Jaynes–Cummings–Hubbard model on the tetragonal lattice at filling 1/2

Each site of the infinite tetragonal lattice (square layers directly above one another) holds any number of photons a, and one two-level atom with lowering operator σ, so that n = a†a + σ†σ counts excitations. A site has 4 in-plane bonds and 2 interlayer bonds.
H = −Σ_in-plane K_ij − ½ Σ_interlayer K_ij + Σ u_i, with K_ij = a_i†a_j + h.c. and u = −20(a†σ + σ†a).
Bound e, the lowest energy per site at mean density ⟨n⟩ = 1/2.

Bounds and percentage ranges are rounded outwards (lower ends down, upper ends up), and the tail's coefficients down. Gaps and other percentages come from the printed numbers.

Anderson's bound writes H as a sum of overlapping cluster Hamiltonians h, each at least its lowest level. A chemical potential handles the density: replacing u by v = u + 21n shifts e by 10.5. Each h conserves N = Σ n, so small N can be diagonalized (levels at or near the minimum are rounded down, to certified floors). For the tail of large N, h is bounded by a sum of one-site floors, since ±K_ij ≤ n_i + n_j, and a tangent to the lower polariton, −20√n, gives u ≥ −45/4 − (80/9)n.
An in-plane bond has h = −K₁₂ + 0.2(v₁ + v₂). On |σ, σ⟩, |a, σ⟩, |a, a⟩, |aσ, 0⟩, |a², 0⟩ (symmetrized) it is [8.4, −4√2, 0, 0, 0; −4√2, 8.4, −4√2, −1, 0; 0, −4√2, 8.4, 0, −2; 0, −1, 0, 8.4, −4√2; 0, 0, −2, −4√2, 8.4]. For N = 0…2 the lowest levels are 0, −0.3312, −0.134. For whole n the floor is (64/45)n − 2.25 ≥ 1.4n − 2.25 on each end, so h ≥ 1.4N − 4.5, which is at least −0.3 from N = 3 on.
An interlayer bond has 1/2 times the h of an in-plane bond.
So e ≥ −10.5 + 2 × (−0.3312) − 0.1656 ≥ −11.328.

For the star of bonds around a site, let h be 0.45u + 9.6n at the centre, plus the mean of 0.39u + 8.1n − 2K over its 4 in-plane neighbours, plus the mean of 0.16u + 3.3n − 0.5K over its 2 interlayer neighbours. For N = 0…7 the lowest levels are 0, −0.288, −0.435, −0.4995, −0.5, −0.438, −0.292, 0.028, and none is below 0.645 from there to N = 16. For whole n the floor is 3.1n − 5.0625 ≥ 0.65n − 5.0625 on the centre, (79/120)n − 1.0969 ≥ 0.65n − 1.0969 on each of 4 tips and (31/45)n − 0.9 ≥ 0.65n − 0.9 on each of 2 tips, so h ≥ 0.65N − 11.2501, which is at least −0.2001 from N = 17 on. The stars add up to H with u replaced by u + 21n, so e ≥ −10.5 − 0.5 ≥ −11.000.

Trial states bound e from above. The best Gutzwiller product of one-site states that was found has probabilities P(0), P(1), … ≈ 0.520, 0.461, 0.019, <0.001, … with |⟨a⟩| = 0.48 and |⟨σ⟩| = 0.38. From its unrounded amplitudes, on-site energy −9.727 and hopping −1.1547 give e ≤ −10.881. Products of clusters of 2 sites, holding 1/4 of the in-plane bonds, give −10.887. Those of 4 sites, holding 1/2 of the in-plane bonds, give −10.894.

In the table, a cluster's bonds first have equal weights within a class, each with its share of its ends. Then each u, n and bond gets its own weight. The chemical potential is optimized for every entry. Sectors up to the listed N are certified one by one, on symmetric states, which hold the lowest level by Perron–Frobenius. An asterisk means that the tail's floor is reached, so a higher N could do better. Gaps from the reweighted bounds to −10.894 are relative to T = 1.16, the size of the hopping energy in the cluster product.
clusters | sites | N ≤ | states in the largest sector | e ≥ (equal) | e ≥ (reweighted) | gap | seconds
bonds | 2, 2 | 18 | 37 | −11.328 | −11.328 | 37% | 0.2
pairs of adjacent bonds of one class | 3, 3 | 5 | 56 | −11.103 | −11.103 | 18% | 0.4
4-rings | 4, 4 | 6 | 161 | −11.097 | −11.096 | 17% | 0.5
stars | 7 | 15 | 84946 | −13.978* | −10.996* | 8.8% | 30

For the stars, leaving the weights of n or of u unoptimized gives −11.519 or −11.214. With all weights free, also making equivalent sites agree on every P(n) up to n = 4 gives −10.991. Thus −10.991 ≤ e ≤ −10.894, and the Gutzwiller bound is too high by 1.1% to 9.5% of T.

With the hopping scaled by s, using reweighted 4-rings:
s | e ≥ | Gutzwiller e ≤
1/4 | −10.236 | −10.170
1/2 | −10.498 | −10.372
3/4 | −10.786 | −10.609
5/4 | −11.425 | −11.185
3/2 | −11.772 | −11.517
2 | −12.513 | −12.248
As e is concave in s, the true hopping energy at s = 1 is at least (−12.513 + 10.894)/1 = −1.619 and at most (−10.894 + 10.236)/0.75 < −0.877.